Is there a gap in a qubit chain with the moves 001 ↔ 010 and 011 ↔ 101?

Each site of an infinite chain has the states |0⟩, |1⟩, and H = Σhᵢ, where hᵢ acts on 3 consecutive sites as P₁ + 3P₂ + P₃, with orthogonal projectors on
P₁: 3|001⟩ − 2|010⟩
P₂: |011⟩ − 2|101⟩
P₃: the span of |100⟩, |110⟩, |111⟩
Bound Δ, the infimum of the positive spectrum over all finite defects and domain walls between zero-energy states.

All bounds are rounded outwards (lower ones down, upper ones up). The percentage width comes from the printed bounds, as does the percentage after “at least”, which is rounded down.

The moves conserve the count N(1). Up to period 3, the repeating pattern on which no term acts is 0.

Upper bounds. H maps a finite defect in such patterns only to other shapes and positions of it, and any positive level among these is at least Δ (z is the Bloch phase per step, tried at ±1). A search of hundreds of defects for low levels gave this example:
- …000 1 000… only hops, in steps of 1. On it 13H = 26 − 6z − 6z⁻¹. At z = 1 this is 14/13.

On 4 sites, h₁+h₂ splits the strings on which it acts into connected classes:
0001 0010 0100: [[9,−6,0], [−6,13,−6], [0,−6,17]]/13, characteristic polynomial (x − 1)(169x² − 338x + 81), eigenvalues (13 − 2√22)/13, 1, (13 + 2√22)/13
0011 0101: [[84,−108], [−108,176]]/65, characteristic polynomial 65x² − 260x + 48, eigenvalues 0.194, 3.81
0110 1001 1010: [[104,0,−78], [0,110,−30], [−78,−30,176]]/65, characteristic polynomial 65x³ − 390x² + 648x − 296, eigenvalues 0.761, 1.68, 3.56
0111 1011 1101: [[8,−6,0], [−6,15,−6], [0,−6,17]]/5, characteristic polynomial 25x³ − 200x² + 439x − 228, eigenvalues 0.754, 2.61, 4.64
1000: 1
1100 (and 2 more with this spectrum): 2

On 5 sites, h₁+h₂+h₃ has these lowest classes:
00001 00010 00100 01000: [[9,−6,0,0], [−6,13,−6,0], [0,−6,26,−6], [0,0,−6,17]]/13, characteristic polynomial (x − 1)(169x³ − 676x² + 721x − 162), eigenvalues 0.306, 1, 1.32, 2.37
00011 00101 00110 01001 01010: [[84,−108,0,0,0], [−108,221,0,−30,0], [0,0,149,0,−108], [0,−30,0,130,−30], [0,0,−108,−30,196]]/65, eigenvalues 0.344, 0.880, 1.99, 4.33, …
00111 01011 01101 10011 10101: [[149,−108,0,0,0], [−108,215,−78,0,0], [0,−78,260,0,−78], [0,0,0,149,−108], [0,0,−78,−108,332]]/65, eigenvalues 0.841, 1.45, 3.23, 4.98, …
01100 10001 10010 10100: [[169,0,0,−78], [0,110,−30,0], [0,−30,130,−30], [−78,0,−30,241]]/65, characteristic polynomial 845x⁴ − 8450x³ + 29109x² − 41716x + 21184, eigenvalues 1.30, 1.80, 2.36, 4.54
01110 10110 11001 11010: [[169,−78,0,0], [−78,260,0,−78], [0,0,175,−30], [0,−78,−30,241]]/65, characteristic polynomial 325x⁴ − 4225x³ + 19347x² − 37115x + 25172, eigenvalues 1.67, 2.52, 3.40, 5.40
01111 10111 11011 11101: [[13,−6,0,0], [−6,20,−6,0], [0,−6,20,−6], [0,0,−6,22]]/5, characteristic polynomial 25x⁴ − 375x³ + 1978x² − 4296x + 3208, eigenvalues 1.66, 2.86, 4.56, 5.92
10000: 1

A short certificate, checked exactly, is M = 0.75{h₁,h₂} + 0.25{h₂,h₃} + {h₁,h₃} + ΣᵢΣ_P aᵢ(P) g(P) Pᵢ ≥ 0, where h = Σg(P) P:
projector | g | a₁, a₂, a₃ | g − Σa
P₁ | 1 | −1.2, 1.4, 0.02 | 0.78
P₂ | 3 | 0, 1.2, 1.02 | 0.78
P₃ | 1 | 0.01, 0, 0.21 | 0.78
The anticommutators have total weight 1 at each distance up to 2, as in H², and farther terms commute and have products ≥ 0. So the translates of M add up to at most H² − 0.78H, and Δ ≥ 0.78.

Lower bounds. Let εₘ be the least nonzero level of m consecutive terms with open ends. Terms more than 2 apart commute, so their products are ≥ 0, and ‖h‖ ≤ 3. Squaring the block and adding its translates, as Knabe did, then gives Δ ≥ (mεₘ − 2² × 3)/(m − 2), which no length below makes positive. More flexibly, a semidefinite program makes Σᵢⱼhᵢhⱼ/(m − |i − j|) − γΣhᵢ/m + Y⊗1 − 1⊗Y ≥ 0 on the block, where Y acts on the excited states of m − 1 terms, within each class of strings that they connect. Over all translates Y cancels and only distant products are missing, so H² ≥ γH and Δ ≥ γ.
m | largest matrix | εₘ ≥ | in the class of | unknowns in Y | γ | seconds
3 | 5 | 0.3055 | 00001 | 25 | 1.07692 | 0.03
4 | 9 | 0.3080 | 000001 | – | not run | <0.01
5 | 14 | 0.3082 | 0000001 | – | not run | 0.01
6 | 28 | 0.3082 | 00000001 | – | not run | 0.02
7 | 48 | 0.3082 | 000000001 | – | not run | 0.03
8 | 90 | 0.3082 | 0000000001 | – | not run | 0.05
9 | 165 | 0.3082 | 00000000001 | – | not run | 0.1

What mattered at m = 3. Each version of that inequality is limited by a worst block state (uncertified), whose products at distance 0, 1, … add up to about the best γ, in units of its energy. With Y = 0 it has 1, 60, 39% of its energy on successive terms, whereas Y forces equal shares.
version | % of its energy in the leading parts of h | products by distance | γ
Y = 0 | P₁: 90, P₃: 10 | 1.0000, −1.0791, 0.1587 | 0.0795
full | P₃: 93, P₁: 7 | 1.000, −0.352, 0.429 | 1.07692

So 1.07692 ≤ Δ ≤ 14/13, a width of under 0.001% of the upper bound. The level ε₉ ≤ 0.3083, with ≈0, ≈0, ≈0, ≈0, ≈0, <1, 5, 58, 37% of its energy on successive terms, lies at least 71% below Δ: the ends put it inside the bulk gap.